Proving Temple's hypothesis for ¹A₁′, ³E′ and ¹E′ in HeH₃³⁺ (centred triangle, R = 1 bohr)

Two electrons move in the continuum around fixed nuclei: H(1), H(2) and H(3) form an equilateral triangle, at a distance R from He at its centre, where R = 1. In atomic units Ĥ = h₁ + h₂ + 1/r₁₂, with h = −∇²/2 − 2/r_He − 1/r_H(1) − 1/r_H(2) − 1/r_H(3). Energies omit the nuclear repulsion, 3·2/1 + 3·1/1.732 ≈ 7.732. The point group is D3h, with He at (0, 0, 0), H(1) at (1.00, 0, 0), H(2) at (−0.50, 0.87, 0) and H(3) at (−0.50, −0.87, 0). In each of the sectors ¹A₁′ (totally symmetric), ³E′ (transforming like x) and ¹E′, the levels are E₀ ≤ E₁ ≤ …, with each multiplet counted once. How much repulsion must a bound on E₁ keep for Temple's inequality to bound E₀?

Bounds are rounded outwards (lower ones and ρ down, upper ones up). Gaps and widths come from the printed numbers, and the gaps are rounded up.

For a normalized ψ of K symmetrized correlated Gaussians, λ = ⟨Ĥ⟩ is an upper bound and r = (Ĥ − λ)ψ is the residual. If λ < ρ ≤ E₁, then (Ĥ − E₀)(Ĥ − ρ) ≥ 0, which gives Temple's E₀ ≥ λ − ‖r‖²/(ρ − λ). Even with half its kinetic energy, h is certified to stay above −7.2. So with T the electrons' kinetic energy and any s > 0, Ĥ + c ≥ (T + s)/2 for c = 14.4 + s/2. Dividing the product by Ĥ + c discounts the residual's short wavelengths, and gives the weighted bound E₀ ≥ λ − μ(ρ + c)/(ρ − λ) for a certified μ ≥ 2⟨r|(T + s)⁻¹|r⟩. Both norms are rounded up far enough to cover the rounding of λ.

The states of h below −0.59 are counted by the eigenvalues above 1 of its Birman–Schwinger kernel. Expanding that in 2024 Sturmians, with a bound on the rest, shows that eigenvalue number 31 is at most 0.94, so there are only 30: 7×a₁′ + 6×e′ + 4×a₂″ + 3×e″ + a₂′. Gaussian orbitals |i⟩ approximate those, and 2×e′ + 2×a₁′ + e″ + a₂″ more, marked °, allow for correlation. Bounds on their residuals prove h ≥ Σ eᵢ|i⟩⟨i| − 0.59(1 − P), where P projects on all 39. These are the main ones used below, with their radius about the centre of charge, their mean inverse distance from each kind of centre (which shows where they sit) and their e:

orbital | √⟨r²⟩ | ⟨1/r_He⟩ | ⟨1/r_H(1)⟩ | e
1a₁′ | 0.761 | 2.14 | 1.00 | −4.922
1e′ | 1.36 | 0.92 | 0.93 | −2.736
2a₁′ | 1.88 | 0.98 | 0.65 | −2.074
2e′ | 2.2 | 0.56 | 0.58 | −1.453
3a₁′ | 2.4 | 0.52 | 0.50 | −1.322
3e′ | 3.1 | 0.45 | 0.43 | −1.232
4a₁′ | 3.7 | 0.47 | 0.36 | −1.059
4e′ | 4.4 | 0.31 | 0.32 | −0.802
7a₁′ | 6.2 | 0.27 | 0.23 | −0.637
7e′° | 2.6 | 0.78 | 0.83 | −0.298
9a₁′° | 2.6 | 2.26 | 0.77 | 0.059

Without repulsion a configuration has its bare energy, the sum of its e. A state with an electron outside P is only known to lie above −4.922 − 0.59 = −5.512, a ceiling on every bound from these orbitals. Bazley's projection restores part of the repulsion: by Cauchy–Schwarz, 1/r₁₂ is at least the operator that is (Q r₁₂ Q)⁻¹ on a set Q of configurations and 0 elsewhere, so that replacement lowers every level. A bound is set either by an eigenvalue of the matrix inside Q or by something left outside. Q starts from the lowest two configurations. Each later step adds the lowest one outside if that holds the bound down, and otherwise the one that gains most at that step. The first few give a certificate: with their bare energies D on a diagonal and a rounded matrix M ≥ Q r₁₂ Q, completing squares in D + M⁻¹ − x leaves as many negative ones as there are eigenvalues below x. That is done with the exact M⁻¹ and shown rounded, without terms under 0.0005, and rounding M and x can leave it a little below the table's row for the same configurations. The conclusions use each table's last row, and not these short certificates. Each table also shows how far below λ the two bounds on E₀ fall with that ρ, rounded up.

¹A₁′ has 9·10/2 (a₁′⊗a₁′) + 8·9/2 (e′⊗e′) + 5·6/2 (a₂″⊗a₂″) + 4·5/2 (e″⊗e″) + 1·2/2 (a₂′⊗a₂′) = 107 configurations. With K = 128 (74 s), λ = −8.58561708, ‖r‖² = 0.0893, s = 5, c = 16.9 and μ = 2.14×10⁻⁶.

added to Q | its bare energy | ρ set by | ρ | ρ − λ | Temple gap | weighted gap
nothing |  | 1a₁′ 2a₁′ | −6.996 | 1.58961708 | 0.0562 | 0.00001334
(1a₁′)² | −4.922 − 4.922 = −9.844 | 1a₁′ 2a₁′ | −6.996 | 1.58961708 | 0.0562 | 0.00001334
1a₁′ 2a₁′ | −4.922 − 2.074 = −6.996 | Q's matrix | −6.403 | 2.18261708 | 0.0410 | 0.00001030
1a₁′ 4a₁′ | −4.922 − 1.059 = −5.981 | Q's matrix | −6.383 | 2.20261708 | 0.0406 | 0.00001022
1a₁′ 9a₁′° | −4.922 + 0.059 = −4.863 | Q's matrix | −6.361 | 2.22461708 | 0.0402 | 0.00001014
1a₁′ 7a₁′ | −4.922 − 0.637 = −5.559 | Q's matrix | −6.345 | 2.24061708 | 0.0399 | 0.00001009
(1e′)² | −2.736 − 2.736 = −5.472 | Q's matrix | −6.337 | 2.24861708 | 0.0398 | 0.00001006
all 107 |  | Q's matrix | −6.302 | 2.28361708 | 0.0392 | 0.00000994

Dropping the repulsion already gives ρ > λ. For the first three, with x = −6.384:

rows of M | rows of M⁻¹, to four decimals | diagonal of D + M⁻¹ − x
0.974  −0.319  −0.106 | 1.1026  0.2102  0.0645 | −2.3574
−0.319  1.835  −0.527 | 0.2102  0.6094  0.0973 | −0.0026
−0.106  −0.527  3.530 | 0.0645  0.0973  0.2997 | 0.7027

The quadratic form is about −2.357(v₁ − 0.089v₂ − 0.027v₃)² + 0.705(v₃ + 0.146v₂)² + 0.0011v₂². Outside Q nothing is below 1a₁′ 3a₁′ at −6.244, so E₁ ≥ −6.384, against the table's −6.383.

³E′ has 9·8 (a₁′⊗e′) + 8·7/2 (e′⊗e′) + 8·1 (e′⊗a₂′) + 5·4 (a₂″⊗e″) + 4·3/2 (e″⊗e″) = 134 configurations. With K = 128 (75 s), λ = −6.948041, ‖r‖² = 0.123, s = 5, c = 16.9 and μ = 1.29×10⁻⁵.

added to Q | its bare energy | ρ set by | ρ | ρ − λ | Temple gap | weighted gap
nothing |  | 1a₁′ 2e′ | −6.375 | 0.573041 | 0.215 | 0.000237
1a₁′ 1e′ | −4.922 − 2.736 = −7.658 | 1a₁′ 2e′ | −6.375 | 0.573041 | 0.215 | 0.000237
1a₁′ 2e′ | −4.922 − 1.453 = −6.375 | 1a₁′ 3e′ | −6.154 | 0.794041 | 0.155 | 0.000175
1a₁′ 3e′ | −4.922 − 1.232 = −6.154 | Q's matrix | −5.917 | 1.031041 | 0.120 | 0.000138
1a₁′ 4e′ | −4.922 − 0.802 = −5.724 | Q's matrix | −5.909 | 1.039041 | 0.119 | 0.000137
1a₁′ 7e′° | −4.922 − 0.298 = −5.220 | Q's matrix | −5.899 | 1.049041 | 0.118 | 0.000136
1e′ 3e′ | −2.736 − 1.232 = −3.968 | Q's matrix | −5.898 | 1.050041 | 0.118 | 0.000136
all 134 |  | Q's matrix | −5.889 | 1.059041 | 0.117 | 0.000135

Dropping the repulsion already gives ρ > λ. For the first three, with x = −5.918:

rows of M | rows of M⁻¹, to four decimals | diagonal of D + M⁻¹ − x
1.578  −0.041  −0.310 | 0.6472  0.0091  0.0673 | −1.0928
−0.041  2.177  0.101 | 0.0091  0.4602  −0.0147 | 0.0032
−0.310  0.101  2.968 | 0.0673  −0.0147  0.3445 | 0.1085

The quadratic form is about −1.093(v₁ − 0.008v₂ − 0.062v₃)² + 0.113(v₃ − 0.126v₂)² + 0.0015v₂². Outside Q nothing is below 1a₁′ 4e′ at −5.724, so E₁ ≥ −5.918, against the table's −5.917.

¹E′ has 9·8 (a₁′⊗e′) + 8·9/2 (e′⊗e′) + 8·1 (e′⊗a₂′) + 5·4 (a₂″⊗e″) + 4·5/2 (e″⊗e″) = 146 configurations. With K = 128 (71 s), λ = −6.755808, ‖r‖² = 0.148, s = 5, c = 16.9 and μ = 2.39×10⁻⁵.

added to Q | its bare energy | ρ set by | ρ | ρ − λ | Temple gap | weighted gap
nothing |  | 1a₁′ 2e′ | −6.375 | 0.380808 | 0.389 | 0.000661
1a₁′ 1e′ | −4.922 − 2.736 = −7.658 | 1a₁′ 2e′ | −6.375 | 0.380808 | 0.389 | 0.000661
1a₁′ 2e′ | −4.922 − 1.453 = −6.375 | 1a₁′ 3e′ | −6.154 | 0.601808 | 0.246 | 0.000427
1a₁′ 3e′ | −4.922 − 1.232 = −6.154 | Q's matrix | −5.914 | 0.841808 | 0.176 | 0.000312
1a₁′ 4e′ | −4.922 − 0.802 = −5.724 | Q's matrix | −5.906 | 0.849808 | 0.175 | 0.000310
1a₁′ 7e′° | −4.922 − 0.298 = −5.220 | Q's matrix | −5.896 | 0.859808 | 0.173 | 0.000306
(1e′)² | −2.736 − 2.736 = −5.472 | Q's matrix | −5.892 | 0.863808 | 0.172 | 0.000305
all 146 |  | Q's matrix | −5.884 | 0.871808 | 0.170 | 0.000302

Dropping the repulsion already gives ρ > λ. For the first three, with x = −5.915:

rows of M | rows of M⁻¹, to four decimals | diagonal of D + M⁻¹ − x
1.306  −0.030  −0.384 | 0.7963  0.0060  0.1036 | −0.9467
−0.030  2.164  0.105 | 0.0060  0.4630  −0.0157 | 0.0030
−0.384  0.105  2.945 | 0.1036  −0.0157  0.3536 | 0.1146

The quadratic form is about −0.947(v₁ − 0.006v₂ − 0.109v₃)² + 0.126(v₃ − 0.120v₂)² + 0.0012v₂². Outside Q nothing is below 1a₁′ 4e′ at −5.724, so E₁ ≥ −5.915, against the table's −5.914.

Below, E₀ is enclosed by λ and the smallest gap. Separate Ritz calculations bound E₁ from above. The width of E₀'s enclosure is given relative to the ionization energy (the ion's ground energy, from a separate trial function, less this level's upper bound: −4.921 + 8.585 = 3.664 for ¹A₁′, −4.921 + 6.948 = 2.027 for ³E′, −4.921 + 6.755 = 1.834 for ¹E′).

sector | leading configurations of E₀ → E₁ (uncertified) | E₀ | width | E₁ | E₁ − E₀
¹A₁′ | (1a₁′)² (97%) → 1a₁′ 2a₁′ (87%) | [−8.58562702, −8.58561708] | 0.00027% | [−6.302, −6.255] | [2.283, 2.331]
³E′ | 1a₁′ 1e′ (98%) → 1a₁′ 2e′ (92%) | [−6.948176, −6.948041] | 0.0067% | [−5.889, −5.873] | [1.059, 1.076]
¹E′ | 1a₁′ 1e′ (95%) → 1a₁′ 2e′ (91%) | [−6.756110, −6.755808] | 0.016% | [−5.884, −5.866] | [0.871, 0.891]

The second Ritz value of ψ's Gaussians, −6.233 in ¹A₁′, −5.767 in ³E′ and −5.754 in ¹E′, is above E₁ and would be a false ρ. The lowest triplet is ³E′, as the same methods give ³A₂″ ≥ −6.506, ³A₁′ ≥ −6.426, ³E″ ≥ −5.787 and at least −5.512 in every other sector.